Casimir bounds for Mn₇ as a three-bladed propeller of triangles

Site 1 is Mn⁴⁺ (s = 3/2); sites 2, 3 are Mn²⁺ (s = 5/2); sites 4, 5, 6, 7 are Mn³⁺ (s = 2). H = Σ J Sᵢ·Sⱼ over 9 bonds (model values, cm⁻¹):
J = 20 on 1–4, 1–5, 1–6, 1–7
J = 8 on 1–2, 1–3
J = 6 on 4–5, 6–7
J = 2 on 2–3
Bound E₀, the lowest of its 90,000 energies, by splitting H into solvable pieces.

Bounds are rounded outwards (lower ones down, upper ones up). Gaps, the slack and its shares come from the printed numbers.

If H is a sum of pieces, E₀ is at least the sum of their lowest eigenvalues. S(A) sums the spins on the sites A, so S(A)² = Σ s(s+1) + 2Σ Sᵢ·Sⱼ. Two such spins of sizes a and b, coupled to c (written a ⊗ b → c), have S(A)·S(B) = [c(c+1) − a(a+1) − b(b+1)]/2. Images are under the 16 symmetries generated by (2 3), (6 7), (4 5) and (4 6)(5 7).

Minimizing each bond, E₀ ≥ −2×8×(3/2)×(5/2 + 1) − 4×20×(3/2)×(2 + 1) − 2×(5/2)×(5/2 + 1) − 2×6×2×(2 + 1) = −533.5. That would need S₁·S(2…7) = −2×5.25 − 4×4.5 = −28.5, below its minimum −21.

A star is a site with some of its neighbours. A linear program shares the couplings among stars:
  8 S₁·S(2,4,5,6,7) ≥ −8×(3/2)×(21/2 + 1) = −138; likewise S₁·S(3…7)
  S₁·S(4,5,6,7) ≥ −(3/2)×(8 + 1) = −13.5
  3 S₄·S(1,5) ≥ −3×2×(7/2 + 1) = −27; likewise S₅·S(1,4), S₆·S(1,7) and S₇·S(1,6)
  2 S₂·S₃ ≥ −2×(5/2)×(5/2 + 1) = −17.5
Pairs in several pieces get their full J: 2×8 + 3 + 1 = 20 on 1–4; 2×3 = 6 on 4–5 (and pairs equivalent by symmetry). So E₀ ≥ −2×138 − 13.5 − 4×27 − 17.5 = −415. No weights do better: ⟨Sᵢ·Sⱼ⟩ = −3.75 on 1–2, 1–3; −3.375 on 1–4, 1–5, 1–6, 1–7; −8.75 on 2–3; −5.625 on 4–5, 6–7 obeys all such inequalities at this energy. But it makes S(1,2,3)² = 21.25 + 2×(−2×3.75 − 8.75) = −11.25, below its minimum 0.75.

Adding triangles:
  6 S₁·S(2,4,5,6,7) ≥ −6×(3/2)×(21/2 + 1) = −103.5; likewise S₁·S(3…7)
  2 S₁·S(4,5,6,7) ≥ −2×(3/2)×(8 + 1) = −27
  S(1,2,3)² ≥ (1/2)×(3/2) = 0.75
  3 S(1,4,5)² ≥ 3×(1/2)×(3/2) = 2.25; likewise S(1,6,7)²
Pairs in several pieces get their full J: 6 + 2 = 8 on 1–2; 3×6 + 2 = 20 on 1–4 (and pairs equivalent by symmetry). Subtract the squares' s(s+1) terms, 7×3.75 + 2×8.75 + 12×6 = 115.75. So E₀ ≥ −2×103.5 − 27 + 0.75 + 2×2.25 − 115.75 = −344.5.

S(A)², S(B)² and S(A)·S(B) commute, so mixed pieces are solvable too, bonded or not:
  8 S₁·S(2…7) + 0.4 S(2…7)² is least at 3/2 ⊗ 13 → 23/2: 8×(−21) + 0.4×182 = −95.2
  12 S₁·S(4,5,6,7) + 1.1 S(4,5,6,7)² is least at 3/2 ⊗ 8 → 13/2: 12×(−13.5) + 1.1×72 = −82.8
  −0.8 S(2,3)·S(4,5) + 0.3 S(2,3)² + 0.3 S(4,5)² is least at 5 ⊗ 4 → 9: −0.8×20 + 0.3×30 + 0.3×20 = −1 [2 images]
  −3 S(4,5)·S(6,7) + 1.2 S(4,5)² + 1.2 S(6,7)² is least at 4 ⊗ 4 → 8: −3×16 + 1.2×20 + 1.2×20 = 0
Pairs in several pieces get their full J: 12 + 8 = 20 on 1–4; 0.8 + 2×0.6 = 2 on 2–3; 0.8 − 0.8 = 0 on 2–4; 2.4 + 2.2 + 0.8 + 0.6 = 6 on 4–5; 2.2 + 0.8 − 3 = 0 on 4–6 (and pairs equivalent by symmetry). Subtract the squares' s(s+1) terms, 2×8.75 + 12×6 = 89.5. So E₀ ≥ −95.2 − 82.8 − 2×1 − 89.5 = −269.5.

Any state's mean energy bounds E₀ from above. A collinear state with 2…7 down frustrates 2–3, 4–5, 6–7 and gives −4×60 − 2×30 + 12.5 + 2×24 = −239.5. In a coupled state Sᵢ acts as gᵢS(A) (projection theorem), with g = 1 at first. Joining A to B adds the energy K times the product S(A)·S(B), where K = Σ J gᵢgⱼ over the bonds between them:
  Align S(2…7) to 13: g = 2/13 for s = 2 and 5/26 for s = 5/2, inner bonds 2×6.25 + 2×6×4 = 60.5.
  S₁ with S(2…7), 3/2 ⊗ 13 → 23/2: product (143.75 − 3.75 − 182)/2 = −21, K = 2×8×(5/26) + 4×20×(2/13) = 200/13, energy −4200/13.
So E₀ ≤ 60.5 − 4200/13 = −6827/26, with S = 23/2.

method | certified E₀ | relative gap to −265.802
9 bonds | ≥ −533.50 | 101%
+ 63 stars | ≥ −415.00 | 56%
+ 3 triangles | ≥ −344.50 | 30%
5 pieces as above | ≥ −269.50 | 1.4%
SDP, ⟨O†O⟩ ≥ 0 for O linear in the spins (6 moments, <0.1 s) | ≥ −381.63 | 44%
SDP, O quadratic (45 moments, <0.1 s) | ≥ −265.811 | 0.0034%
collinear | ≤ −239.50 | 9.9%
coupled | ≤ −262.57 | 1.2%
matrix-product state (4 multiplets kept, S = 23/2, 0.7 s) | ≤ −265.802 | 0

Uncertified ⟨Sᵢ·Sⱼ⟩, averaged over images, in the matrix-product state (coupled state in brackets): −3.73 (−4.04) on 1–2, −3.33 (−3.23) on 1–4, 6.25 (6.25) on 2–3, 4.00 (4.00) on 4–5. The last split's slack, −265.802 + 269.5 = 3.698, divides among its pieces by how far their means in that state (from unrounded correlations) exceed their minima:
piece | mean | minimum | share with images
12 S₁·S(4,5,6,7) + 1.1 S(4,5,6,7)² | −80.82 | −82.8 | 54%
8 S₁·S(2…7) + 0.4 S(2…7)² | −93.66 | −95.2 | 42%
−0.8 S(2,3)·S(4,5) + 0.3 S(2,3)² + 0.3 S(4,5)² | −0.914 | −1 | 5%
−3 S(4,5)·S(6,7) + 1.2 S(4,5)² + 1.2 S(6,7)² | 0 | 0 | 0%
Rounding makes the shares total 101%.